An expectation value from energy bounds for a quadratic potential with a 1/r⁴ core in three dimensions

(a) A particle in three dimensions has H = −∇² + V with V = 4r² + 1/r⁴ (ħ²/2m = 1). E₀ is its lowest energy. Enclose ⟨r⟩₀, the average in the eigenstate of energy E₀.
(b) E₀ is its lowest energy with angular momentum ℓ = 3. The rest is as in (a).

Bounds are rounded outwards (lower ones down, upper ones up). Gaps and percentages come from the rounded numbers as printed.

(a) The ground state has no node, so work among radial states. Here ∇²ψ = ψ″ + 2ψ′/r, with weight r².

If H + λO ≥ e, then E₀ + λ⟨O⟩₀ ≥ e. With an upper bound on E₀, each sign of λ bounds ⟨O⟩₀ from one side. Here O = r. Take ψ = φ = r^(17/4) e^(−5r), so that ψ′/φ = 17/(4r) − 5. Averaging over the normalized φ², ⟨rⁿ⁺¹⟩/⟨rⁿ⟩ = (2n + 23)/20, so ⟨1/r⁴⟩ = 32000/20349, ⟨1/r²⟩ = 400/399, ⟨1/r⟩ = 20/21 and ⟨r²⟩ = 23/16. Then
  kinetic = ⟨25 − 85/(2r) + 289/(16r²)⟩ = 25 − 850/21 + 7225/399 = 50/19
  potential = ⟨4r² + 1/r⁴⟩ = 23/4 + 32000/20349 = 596027/81396
and E₀ ≤ 50/19 + 596027/81396 < 9.955. That decimal is used below.

For real W(r), integrating ‖ψ′ + Wψ‖² by parts gives H = A†A + U, with A = d/dr + W and U = V + div W − W², where div W = W′ + 2W/r (it is enough to treat ψ that vanish near r = 0). As A†A ≥ 0, H ≥ inf U, and a number lies under U if the difference can be written with no negative term.

With λ = 2, V becomes 4r² + 2r + 1/r⁴. For W = 2r − 4/(15r) − 14/(15r²),
  div W = 6 − 4/(15r²) and W² = 4r² − 16/15 − 56/(15r) + 16/(225r²) + 112/(225r³) + 196/(225r⁴)
  U = 2r + 106/15 + 56/(15r) − 76/(225r²) − 112/(225r³) + 29/(225r⁴)
  r⁴(U − 145/12) = 2r⁵ − 301r⁴/60 + 56r³/15 − 76r²/225 − 112r/225 + 29/225 = (r − 2/5)²[2r(r − 1)² + (7/12)(r − 198/175)² + 646/118125] + (16/23625)(r − 71/20)² ≥ 0
so H + 2O ≥ 145/12 > 12.083. Hence ⟨O⟩₀ ≥ (145/12 − 9.955)/2 = 1277/1200 > 1.064.

With λ = −2, V becomes 4r² − 2r + 1/r⁴. For W = 3r/2 − 1/r²,
  div W = 9/2 and W² = 9r²/4 − 3/r + 1/r⁴
  U = 7r²/4 − 2r + 9/2 + 3/r
  r(U − 71/10) = 7r³/4 − 2r² − 13r/5 + 3 = (r − 6/5)²(7r/4 + 29/15) + (4/15)(r − 9/10)² ≥ 0
so H − 2O ≥ 71/10 = 7.1. Hence ⟨O⟩₀ ≤ (71/10 − 9.955)/(−2) = 571/400 < 1.428.

So 1.064 ≤ ⟨r⟩₀ ≤ 1.428, a gap of 112% of the observable's standard deviation (0.325). Numerically (uncertified) ⟨r⟩₀ ≈ 1.1511. On the same scale the lower bound misses it by 27%, and the upper by 85%.

(b) Writing ψ = r³Yf(r), with Y a spherical harmonic, makes f a radial function in 9 dimensions, with ∇²f = f″ + 8f′/r and weight r⁸.

Take f = φ = r^(1/4) e^(−r²), so that f′/φ = 1/(4r) − 2r. Averaging over the normalized φ², ⟨rⁿ⁺²⟩/⟨rⁿ⟩ = (2n + 19)/8, so ⟨1/r⁴⟩ = 64/165, ⟨1/r²⟩ = 8/15 and ⟨r²⟩ = 19/8. Then
  kinetic = ⟨4r² − 1 + 1/(16r²)⟩ = 19/2 − 1 + 1/30 = 128/15
  potential = ⟨4r² + 1/r⁴⟩ = 19/2 + 64/165 = 3263/330
and E₀ ≤ 128/15 + 3263/330 = 6079/330 < 18.422. That decimal is used below.

For real W(r), integrating ‖f′ + Wf‖² by parts gives H = A†A + U, with A = d/dr + W and U = V + div W − W², where div W = W′ + 8W/r (it is enough to treat f that vanish near r = 0).

With λ = 2, V becomes 4r² + 2r + 1/r⁴. For W = 2r + 1/5,
  div W = 18 + 8/(5r) and W² = 4r² + 4r/5 + 1/25
  U = 6r/5 + 449/25 + 8/(5r) + 1/r⁴
  r⁴(U − 21) = 6r⁵/5 − 76r⁴/25 + 8r³/5 + 1 = (r − 3/2)²(6r³/5 + 14r²/25 + 29r/50 + 4/9) + 8r²/225 + 17r/600 ≥ 0
so H + 2O ≥ 21. Hence ⟨O⟩₀ ≥ (21 − 18.422)/2 = 1289/1000 = 1.289.

With λ = −2, V becomes 4r² − 2r + 1/r⁴. For W = 7r/4,
  div W = 63/4 and W² = 49r²/16
  U = 15r²/16 − 2r + 63/4 + 1/r⁴
  r⁴(U − 601/40) = 15r⁶/16 − 2r⁵ + 29r⁴/40 + 1 = r(r − 7/5)²(15r³/16 + 5r²/8 + 51r/80 + 14/25) + (637/2000)(r − 112/65)² + 2209/40625 ≥ 0
so H − 2O ≥ 601/40 = 15.025. Hence ⟨O⟩₀ ≤ (601/40 − 18.422)/(−2) = 3397/2000 < 1.699.

So 1.289 ≤ ⟨r⟩₀ ≤ 1.699, a gap of 119% of the observable's standard deviation (0.345). Numerically (uncertified) ⟨r⟩₀ ≈ 1.4938. On the same scale the lower bound misses it by 59%, and the upper by 59%.